Moment hierarchy for a Kitaev–Γ-type model on a three-coordinated tetragonal net, K = (−1, −1, −1), Γ = 1

Spins 1/2 with Pauli matrices σ = (X, Y, Z) sit on an infinite three-coordinated tetragonal net. Its 3D cell has eight sites (A1 to A8), and A7(0,0,1) is A7 shifted by (0,0,1) cells. Each cell's twelve bonds form three symmetry classes:
class 1, K₁ = −1: x-bonds A1–A8, A2–A3, A4–A5, A6–A7 (making dimers)
class 2, K₂ = −1: y-bonds A1–A6, A2–A4; z-bonds A3–A5, A7–A8 (making dimers)
class 3, K₃ = −1: y-bonds A3–A7(0,0,1), A5–A8(0,1,1); z-bonds A1–A2, A4–A6(−1,0,0) (making dimers)
H = Σ K σᵞᵢσᵞⱼ + Γ Σ (σᵅᵢσᵝⱼ + σᵝᵢσᵅⱼ) counts each bond once, with Γ = 1. Here γ is the bond's own axis, and α and β are the other two. Bound the ground-state energy per site, e.

Bounds and proved ranges are rounded outwards (lower ends down, upper ends up), and a tiny safety margin can shift even round values. Gaps and percentages come from the printed numbers.

Let k₁, k₂, k₃ be the means of ⟨σᵞσᵞ⟩ over each class and g₁, g₂, g₃ those of ⟨σᵅσᵝ + σᵝσᵅ⟩ over each class. Then e = −0.5 k₁ − 0.5 k₂ − 0.5 k₃ + 0.5 g₁ + 0.5 g₂ + 0.5 g₃. A symmetry that permutes the bonds' axes permutes X, Y and Z with them, by a rotation that includes time reversal if the permutation is odd. One bond is diagonal in Bell states, with levels 1, 1, −3, 1. Term by term, e ≥ −(3/2) × 3 = −4.5000.

Any state bounds e from above. These repeat a unit along the given cell vectors, perhaps with commuting or disjoint gates on top, so that interval arithmetic can evaluate them on the infinite lattice.
optimized unit | repeated by | e ≤
16 unentangled spins | (1,1,2) (1,0,0) (0,1,0) | −1.3573
16 spins with 24 commuting gates exp(−iθSᶻSᶻ), one a bond, in local axes | (1,1,2) (1,0,0) (0,1,0) | −1.9170
one 16-site cluster | (1,1,2) (1,0,0) (0,1,0) | −1.8648
one 16-site cluster joined by four 4-site gates | (1,1,0) (1,0,1) (0,1,1) | −1.9952

The matrix ⟨P†Q⟩ over any list of operators is positive semidefinite in every state. A ground state averaged over symmetries keeps its energy, so entries can be equated under translations and 8 point operations, and many vanish or coincide by spin symmetries and time reversal. Optimizing over the remaining entries, or moments, is a semidefinite program, whose dual certificate is verified in interval arithmetic. The list is centred on A1, with 1 included, and reach is the sum of an operator's sites' distances from the centre, in bonds. For example, with A1, A8, A6, A2 as sites 0 to 3, the matrix's real part includes
P \ Q | X₀ | X₁ | Y₃ | iZ₀Y₂ | iZ₀Z₁
X₀ | 1 | k₁ | (1/2)g₃ | k₂ | ⟨Y₀Z₁⟩
X₁ | k₁ | 1 | ⟨X₁Y₃⟩ | 0 | ⟨Z₀Y₁⟩
Y₃ | (1/2)g₃ | ⟨X₁Y₃⟩ | 1 | 0 | 0
iZ₀Y₂ | k₂ | 0 | 0 | 1 | ⟨Z₁Y₂⟩
iZ₀Z₁ | ⟨Y₀Z₁⟩ | ⟨Z₀Y₁⟩ | 0 | ⟨Z₁Y₂⟩ | 1

rung | operators added (how many) | moments | e ≥ | relative gap to −1.9952 | seconds
1 | X, Y, Z to reach 1 (12); H's own bond strings to reach 1 (9) | 42 | −2.4726 | 24% | <0.1
2 | X, Y, Z to reach 2 (27) | 144 | −2.4726 | 24% | <0.1
3 | other Pauli strings on bonds to reach 1 (18) | 144 | −2.3649 | 19% | <0.1
4 | products of spins two steps apart to reach 2 (72) | 999 | −2.3026 | 15% | 0.7
5 | three-spin products to reach 2 (81) | 999 | −2.2771 | 14% | 0.9
6 | H's own bond strings to reach 3 (27); other Pauli strings on bonds to reach 3 (54) | 3393 | −2.2053 | 11% | 11
Three-spin products live on connected triples.

Starting from rung 5's −2.2771, each group of operators is either dropped or extended by one shell, and the extensions' gains were used to choose rung 6:
operators | e ≥ if dropped | next reach (how many) | moments | e ≥ if extended
X, Y, Z | −2.2771 | not run | – | –
H's own bond strings | −2.2771 | 3 (27) | 1662 | −2.2648
other Pauli strings on bonds | −2.2771 | 3 (54) | 2460 | −2.2067
products of spins two steps apart | −2.3025 | not run | – | –
three-spin products | −2.3026 | not run | – | –
Of the extensions that were run, that of other Pauli strings on bonds gains most, 0.0704 or 25% of that rung's gap. Adding other Pauli strings on bonds gained 0.1077 at first, but none of that is lost by dropping them now.

Rung 6 raises the −4.5000 found by hand to −2.2053, with a separate certificate that isn't printed. So −2.2053 ≤ e ≤ −1.9952, which is 0.6379 to 0.8480 below the unentangled state's −1.3573. Diagonalizing 16 sites with periods (1,1,2) (1,0,0) (0,1,0) gives an uncertified −2.0655. Minimizing and maximizing a mean under rung 5 and e ≤ −1.9952 bounds it too.
symmetry-averaged mean | rung 6, uncertified | best trial state | proved range
k₁ | 0.428 | 0.463 | −0.230 to 0.879
k₂ | 0.493 | 0.477 | −0.106 to 0.904
k₃ | 0.595 | 0.450 | not run
g₁ | −0.862 | −0.896 | not run
g₂ | −0.767 | −0.589 | not run
g₃ | −1.266 | −1.116 | −1.850 to −0.453

At other values of Γ, rung 5 and a state with commuting gates, its repeating unit and angles chosen afresh for each row, give these bounds, beside some of the rung's uncertified means:
Γ | e ≥ | e ≤ | relative gap | g₁ | g₂ | g₃
0.25 | −1.1829 | −0.9884 | 20% | −0.88 | −0.61 | −1.28
0.5 | −1.5386 | −1.2947 | 19% | −0.89 | −0.69 | −1.31
0.75 | −1.9048 | −1.6050 | 19% | −0.89 | −0.75 | −1.31
1.25 | −2.6536 | −2.2299 | 19% | −0.87 | −0.84 | −1.31
1.5 | −3.0330 | −2.5434 | 19% | −0.87 | −0.87 | −1.31
2 | −3.7976 | −3.0489 | 25% | −0.86 | −0.91 | −1.30